Magnetization steps of spins 1 on a 16-site fragment of the honeycomb lattice

All 16 sites have spin s = 1. H = Σ J Sᵢ·Sⱼ over 18 bonds:
J = 1 on 1–3, 2–3, 2–5, 3–6, 4–5, 4–8, 5–9, 6–10, 7–8, 8–11, 9–10, 9–12, 10–13, 11–12, 12–14, 13–15, 14–15, 15–16
Bound the lowest energy E(S) of each total spin. With M the total Sᶻ, which M are provably the ground state's in H − hM?

Bounds on E(S) are rounded outwards (lower ones down, upper ones up), and the largest ε is rounded up. Gaps, steps and percentages come from the printed numbers.

The polarized state has E(16) = 18×1 = 18. A magnon Σ uᵢS⁻ᵢ lowers this by ε if εuᵢ = Σⱼ J sⱼ(uᵢ − uⱼ). Here Σⱼ J sⱼ is 1 on {1,7,16}, 2 on {2,4,6,11,13,14} and 3 on {3,5,8,9,10,12,15}, which leads to ε(ε − 1)²(ε − 2)²(ε − 4)(ε² − 4ε + 1)²(ε² − 6ε + 4)(ε² − 6ε + 7)² = 0. The largest ε is the top root of ε² − 6ε + 4, just under 5.2361. With each spin split into 2s spins 1/2, magnons are bosons whose hard cores and SᶻSᶻ repulsion (J > 0) only raise the energy, so E(16 − k) ≥ 18 − 5.2361k, and ε is the saturation field.

For S = 7, split H − 3M into solvable pieces, whose minima add up to a lower bound. S(A) sums the spins on the sites A, and a ⊗ b → c gives the sizes of two spins and of their sum. M′ is a piece's own M:
  0.5 S₂·S₃ − 0.5M′ is least at 1 ⊗ 1 → 0: 0.5×(−2) − 0.5×0 = −1; likewise S₃·S₆, S₄·S₈, S₈·S₁₁, S₁₃·S₁₅ and S₁₄·S₁₅
  0.5 S₂·S₅ − 0.5M′ is least at 1 ⊗ 1 → 0: 0.5×(−2) − 0.5×0 = −1; likewise S₄·S₅, S₆·S₁₀, S₁₀·S₁₃, S₁₁·S₁₂ and S₁₂·S₁₄
  S₅·S₉ − M′ is least at 1 ⊗ 1 → 0: −2 − 1×0 = −2; likewise S₉·S₁₀ and S₉·S₁₂
  0.5 S₃·S(1,2) − M′ is least at 1 ⊗ 2 → 1: 0.5×(−3) − 1×1 = −2.5; likewise S₃·S(1,6), S₈·S(4,7), S₈·S(7,11), S₁₅·S(13,16) and S₁₅·S(14,16)
  0.5 S₅·S(2,4) − M′ is least at 1 ⊗ 2 → 1: 0.5×(−3) − 1×1 = −2.5; likewise S₁₀·S(6,13) and S₁₂·S(11,14)
Bonds in several pieces get their full J: 2×0.5 = 1 on 1–3, 2–3, 2–5 (and bonds equivalent by symmetry). The pieces' fields total 2×1 = 2 on 1, 7, 16; 2×1 + 2×0.5 = 3 on 2…6, 8, 10…15; 3×1 = 3 on 9. The field missing on single spins costs at most 3×1×1 = 3. The sum is −6×1 − 6×1 − 3×2 − 6×2.5 − 3×2.5 − 3 = −43.5, so at M = S, E(S) ≥ −43.5 + 3S.

A moment bound minimizes ⟨H⟩ requiring only ⟨O†O⟩ ≥ 0 for spin polynomials O of a given degree, and that S² acts as S(S+1) in the moments used. From degree 2 it also uses two facts about a sector's lowest state: ⟨[H, Sᵢ·Sⱼ×Sₖ]⟩ = 0, and ⟨[O, [H, O]]⟩ ≥ 0 for O = Σ c Sᵢ·Sⱼ. At S = 7 the sizes are 26 (<0.1 s) and 1302 (5 s) moments. Certified bounds on E(S), with the pieces retuned for each S:
S | multiplets | magnons ≥ | pieces ≥ | degree 1 ≥ | degree 2 ≥ | trial ≤
15 | 15 | 12.763 | 12.600 | −5.977 | 12.534 | 12.764
14 | 120 | 7.527 | 7.250 | −10.443 | 7.543 | 7.989
13 | 664 | 2.291 | 2.000 | −14.583 | 2.927 | 3.497
12 | 2820 | −2.945 | −3.200 | −18.400 | −1.341 | −0.727
11 | 9708 | −8.181 | −8.250 | −21.895 | −5.272 | −4.642
10 | 28,000 | −13.417 | −12.750 | −25.071 | −8.868 | −8.217
9 | 69,120 | −18.653 | −16.500 | −27.930 | −12.130 | −11.477
8 | 148,122 | −23.889 | −19.500 | −30.475 | −15.055 | −14.439
7 | 278,070 | −29.125 | −22.500 | −32.710 | −17.639 | −17.082
6 | 459,576 | −34.361 | −24.000 | −34.639 | −19.875 | −19.392
5 | 669,240 | −39.598 | −24.000 | −35.875 | −21.753 | −21.368
4 | 854,880 | −44.834 | −24.000 | −35.151 | −23.169 | −23.021
3 | 945,504 | −50.070 | −24.000 | −34.380 | −22.823 | −22.539
2 | 877,320 | −55.306 | −24.000 | −33.556 | −22.446 | −22.010
1 | 625,992 | −60.542 | −24.000 | −32.661 | −22.046 | −21.443
0 | 227,475 | −65.778 | −24.000 | −31.350 | −21.619 | −20.817

Relative to the spectrum's width, about 18 + 23.021 = 41.021, the worst gaps to the trial energies are 110% for magnons (at S = 0), 13% for pieces (at S = 7), 46% for degree 1 (at S = 15) and 2.0% for degree 2 (at S = 0).

M = S is lowest wherever its trial energy − hS is below the lower bound − hS′ of every other spin S′. That proves these steps below saturation:
  M = 4 between h = 0 and −21.753 + 23.021 = 1.268
  M = 15 between h = 12.764 − 7.543 = 5.221 and 18 − 12.764 = 5.236
The widest of these, at 1/4 of the full M, spans 24% of the saturation field. With the upper and lower bounds swapped, the same test shows that S = 0, 1, 2 and 3 are never lowest at any h ≥ 0. The table leaves M = 5, 6, 7, 8, 9, 10, 11, 12, 13 and 14 undecided. The graph is bipartite, so Lieb–Mattis gives S = 4 at h = 0 without any numerics.